Two-orbital bosons with pair exchange on the two-leg ladder at filling 1

Each site of the infinite two-leg ladder holds any number of bosons a and b, with n = n_a + n_b. A site has 2 leg bonds and 1 rung bond.
H = −Σ_leg K_ij − 2 Σ_rung K_ij + Σ u_i, with K_ij = a_i†a_j + b_i†b_j + h.c. and u = 15n(n − 1) − 5(a†² + b†²)(a² + b²).
Bound e, the lowest energy per site at mean density ⟨n⟩ = 1.

Bounds and percentage ranges are rounded outwards (lower ends down, upper ends up). Gaps and other percentages come from the printed numbers.

Anderson's bound writes H as a sum of overlapping cluster Hamiltonians h, each at least its lowest level. Single bonds need no chemical potential here. Each h conserves N = Σ n, so small N can be diagonalized (levels at or near the minimum are rounded down, to certified floors). For the tail of large N, h is bounded by a sum of one-site floors, since ±K_ij ≤ n_i + n_j, and (a†² + b†²)(a² + b²) ≤ n² gives u ≥ −15n + 10n².
A leg bond has h = −K₁₂ + ¼(u₁ + u₂). On |b, b⟩, |a, b⟩, |a, a⟩, |b², 0⟩, |ab, 0⟩, |a², 0⟩ (symmetrized) it is [0, 0, 0, −2, 0, 0; 0, 0, 0, 0, −2, 0; 0, 0, 0, 0, 0, −2; −2, 0, 0, 5, 0, −5/2; 0, −2, 0, 0, 15/2, 0; 0, 0, −2, −5/2, 0, 5]. For N = 0…3 the lowest levels are 0, −1, −1.1085, 0.961. For whole n the floor is 2.5n² − 4.75n ≥ 3n − 5.5 on each end, so h ≥ 3N − 11, which is at least 1 from N = 4 on.
A rung bond has 2 times the h of a leg bond.
So e ≥ −1.1085 + 1/2 × (−2.217) ≥ −2.217.

For the star of bonds around a site, let h be 0.65u − 2.69n at the centre, plus the mean of 0.14u − 0.07n − K over its 2 leg neighbours, plus 0.21u − 0.61n − K for its rung neighbour. For N = 0…9 the lowest levels are 0, −3.228, −4.379, −4.612, −4.661, −4.185, −3.502, −2.001, 0.023, 2.773. For whole n the floor is 6.5n² − 14.44n ≥ 3n − 10.94 on the centre, 0.7n² − 1.585n ≥ 3n − 7.455 on each of 2 tips and 2.1n² − 4.76n ≥ 3n − 7.12 on one tip, so h ≥ 3N − 32.97, which is at least −2.97 from N = 10 on. The stars add up to H with u replaced by u − 3.37n, so e ≥ 3.37 − 4.661 ≥ −1.291.

Trial states bound e from above. The best Gutzwiller product of one-site states that was found has probabilities P(0), P(1), … ≈ 0.117, 0.768, 0.114, 0.001, <0.001, … with a condensate amplitude of 0.68. From its unrounded amplitudes, on-site energy 1.3584 and hopping −1.8549 give e ≤ −0.496. Products of clusters of 2 sites, holding all the rung bonds, give −0.740. Matrix-product states of bond dimension 2, 4, 8 and 12 give −0.709, −0.900, −0.959 and −0.992.

In the table, a cluster's bonds first have equal weights within a class, each with its share of its ends. Then each u, n and bond gets its own weight. The chemical potential is optimized for every entry. Sectors up to the listed N (lower for a row's smaller clusters) are certified one by one, on symmetric states, which hold the lowest level by Perron–Frobenius. Gaps from the reweighted bounds to −0.992 are relative to T = 1.97, the size of the hopping energy in the matrix-product state.
clusters | sites | N ≤ | states in the largest sector | e ≥ (equal) | e ≥ (reweighted) | gap | seconds
bonds | 2, 2 | 18 | 670 | −2.217 | −2.217 | 62% | 0.9
pairs of adjacent bonds of one class + rung bonds | 3, 2 | 7 | 416 | −1.866 | −1.846 | 43% | 0.3
stars | 4 | 10 | 10256 | −1.331 | −1.291 | 15% | 3
4-rings | 4 | 8 | 1635 | −1.336 | −1.336 | 17% | 0.1

Once averaged over the lattice's symmetries, a state has the same ⟨n⟩, ⟨u⟩ and ⟨K⟩ throughout each class, and reweighting exploits that. The optimum of the equally weighted stars has these uncertified averages:
part | averages | its best share of the class's u or K
α: 1 site of degree 3 | ⟨n⟩ = 1.00, ⟨u⟩ = 1.31 | 0.65
β: 2 sites of degree 1 | ⟨n⟩ = 1.00, ⟨u⟩ = 0.76 | 0.14
γ: 1 site of degree 1 | ⟨n⟩ = 1.01, ⟨u⟩ = 1.11 | 0.21
2 leg bonds α–β | ⟨K⟩ = 1.02 | 1.00
1 rung bond α–γ | ⟨K⟩ = 1.43 | 1.00
After reweighting, ⟨u⟩ = 1.19 on sites, ⟨K⟩ = 1.10 on leg bonds and ⟨K⟩ = 1.38 on rung bonds. Leaving the weights of n or of u unoptimized gives −1.300 or −1.331. With all weights free, also making equivalent sites agree on every P(n) up to n = 4 gives −1.279. At the reweighted optimum (−1.291) the 4-site cluster has N = 4, and P(n) ≈ 0.108, 0.784, 0.107, 0.001, <0.001, … on a site of degree 3, against 0.088, 0.824, 0.087, 0.001, <0.001, … in the matrix-product state. Thus −1.279 ≤ e ≤ −0.992, and the Gutzwiller bound is too high by 25% to 40% of T.

With the hopping scaled by s, using reweighted stars:
s | e ≥ | Gutzwiller e ≤
1/4 | −0.073 | 0.000
1/2 | −0.313 | 0.000
3/4 | −0.729 | −0.114
5/4 | −1.956 | −1.015
3/2 | −2.691 | −1.617
2 | −4.289 | −2.983
As e is concave in s, the true hopping energy at s = 1 is at least (−4.289 + 0.992)/1 = −3.297 and at most (−0.992 + 0.313)/0.5 = −1.358.